Heisenberg network of six spins with a mode that reaches three spins

With Pauli matrices X, Y, Z, and no cut-off on the quanta, whose energy is the unit,
H = h + a†a + gV(a + a†), g = 0.5,
h = 0.25(X₁X₂ + Y₁Y₂ + Z₁Z₂ + X₁X₃ + Y₁Y₃ + Z₁Z₃ + X₂X₃ + Y₂Y₃ + Z₂Z₃ + X₂X₄ + Y₂Y₄ + Z₂Z₄ + X₂X₅ + Y₂Y₅ + Z₂Z₅ + X₂X₆ + Y₂Y₆ + Z₂Z₆ + X₃X₄ + Y₃Y₄ + Z₃Z₄ + X₃X₆ + Y₃Y₆ + Z₃Z₆ + X₄X₅ + Y₄Y₅ + Z₄Z₅),
V = Z₁ + Z₄ + Z₅.
Enclose the lowest energy E.

Bounds are rounded outwards (lower ones down, upper ones up). Gaps come from the printed numbers.

h has the lowest level −2.605. With |A|² = A†A, dropping |a + gV|² leaves h − 0.25V² ≥ −4.129, where
V² = 3 + 2(Z₁Z₄ + Z₁Z₅ + Z₄Z₅).
The bound ignores the commutators
C = [h, V] = 0.5i(X₁Y₂ − Y₁X₂ + X₁Y₃ − Y₁X₃ − X₂Y₄ + Y₂X₄ − X₂Y₅ + Y₂X₅ − X₃Y₄ + Y₃X₄),
D = [V, C] = −X₁X₂ − Y₁Y₂ − X₁X₃ − Y₁Y₃ − X₂X₄ − Y₂Y₄ − X₂X₅ − Y₂Y₅ − X₃X₄ − Y₃Y₄,
C†C = 2.5 − 0.5(Z₁Z₂ + Z₁Z₃ − X₁X₅ − Y₁Y₅ + Z₂Z₄ + Z₂Z₅ + Z₃Z₄ − X₄X₅ − Y₄Y₅) + X₁X₄ + Y₁Y₄ + X₂X₃ + Y₂Y₃ − 0.5(X₁X₂Y₃Y₄ + X₁Y₂X₃Y₄ + Y₁X₂Y₃X₄ + Y₁Y₂X₃X₄ + X₁X₂Y₃Y₅ − X₁Y₂Y₃X₅ − Y₁X₂X₃Y₅ + Y₁Y₂X₃X₅ − X₂X₃Y₄Y₅ + X₂Y₃X₄Y₅ + Y₂X₃Y₄X₅ − Y₂Y₃X₄X₅) + X₁Y₂Y₃X₄ + Y₁X₂X₃Y₄.

Eigenstates have ⟨[H, Va]⟩ = ⟨(C − V)a − gV²⟩ = 0. Adding cg times this and its adjoint turns the square into |a + g(1 − c)V − gcC|², and leaves h − g²[(1 + c²)V² − c(1 − c)D + c²C†C]. Its lowest level, a lower bound on E for any c, is at least −4.112 at c = 0.03, −4.104 at 0.05, −4.100 at 0.1, −4.117 at 0.15 and −4.155 at 0.2 (near the best of eleven values tried, 30 ms in all). For c = 0.1 the operator is
h − 0.2525V² + 0.0225D − 0.0025C†C = −0.76375 + 0.2275(X₁X₂ + Y₁Y₂ + X₁X₃ + Y₁Y₃ + X₂X₄ + Y₂Y₄ + X₂X₅ + Y₂Y₅ + X₃X₄ + Y₃Y₄) + 0.25125(Z₁Z₂ + Z₁Z₃ + Z₂Z₄ + Z₂Z₅ + Z₃Z₄) − 0.0025(X₁X₄ + Y₁Y₄) − 0.505(Z₁Z₄ + Z₁Z₅) − 0.00125(X₁X₅ + Y₁Y₅) + 0.2475(X₂X₃ + Y₂Y₃) + 0.25(Z₂Z₃ + X₂X₆ + Y₂Y₆ + Z₂Z₆ + X₃X₆ + Y₃Y₆ + Z₃Z₆) + 0.24875(X₄X₅ + Y₄Y₅) − 0.255Z₄Z₅ + 0.00125(X₁X₂Y₃Y₄ + X₁Y₂X₃Y₄ + Y₁X₂Y₃X₄ + Y₁Y₂X₃X₄ + X₁X₂Y₃Y₅ − X₁Y₂Y₃X₅ − Y₁X₂X₃Y₅ + Y₁Y₂X₃X₅ − X₂X₃Y₄Y₅ + X₂Y₃X₄Y₅ + Y₂X₃Y₄X₅ − Y₂Y₃X₄X₅) − 0.0025(X₁Y₂Y₃X₄ + Y₁X₂X₃Y₄).

The adiabatic bound works with the coordinate q = (a + a†)/2 instead. The zero-point energy of an oscillator of frequency κ gives a†a ≥ (1 − κ²)q² − (1 − κ)/2, and what is left can be minimized at each q. The lowest level of h + qV is concave in q, so it lies above its chords, and its slope is at most 3 in size. At q = 0, ±0.25, …, ±1.75 it is at least −2.605, −2.893, −3.519, −4.183, −4.872, −5.576, −6.29, −7.011. With κ = 0.1 the worst piece is −2.006 − 2.856q + 0.99q² − 0.45, at q ≈ 1.442, so E ≥ −4.516. A finer and wider grid gives −4.515 at κ = 0.1, and a coherent state at q = 1.4375 gives E ≤ −4.043.

Ritz gives −3.119 with 1 quantum, −3.556 with 2, −3.938 with 4 and −4.0562 with 8. From below, E ≥ x if every 64×64 pivot Fₙ = h + n − x − (n + 1)g²VFₙ₊₁⁻¹V is positive, where a completed square shows Fₙ ≥ n/2 for large n. With that and Ritz at 24 quanta, E is in [−4.0579285, −4.0579284] (0.2 s). Relative to the shift from h's level (≈ 1.45) the gaps are 4.9% (square), 2.9% (commutator) and 32% (adiabatic).

uncertified means | h | V² | D | C†C
lowest level at c = 0 | −2.10 | 8.12 | 2.84 | 4.66
at c = 0.1 | −2.06 | 8.26 | 2.60 | 4.72
Ritz state, with ⟨a†a⟩ ≈ 2.0 | −2.01 | 8.38 | 2.34 | 4.88

As g varies, with the lower bounds on the left:
g | square | commutator (c) | adiabatic (κ) | E | coherent state
0.125 | −2.622 | −2.616 (0.25) | −2.693 (0.85) | [−2.612, −2.611] | −2.604
0.25 | −2.718 | −2.700 (0.15) | −3.027 (0.4) | [−2.675, −2.674] | −2.653
0.375 | −3.272 | −3.244 (0.1) | −3.627 (0.2) | [−3.205, −3.204] | −3.182
0.5 | −4.129 | −4.100 (0.1) | −4.515 (0.1) | [−4.058, −4.057] | −4.043
0.75 | −6.783 | −6.759 (0.05) | −7.211 (0.05) | [−6.728, −6.727] | −6.722
1 | −10.640 | −10.624 (0.03) | −11.098 (0.05) | [−10.602, −10.601] | −10.599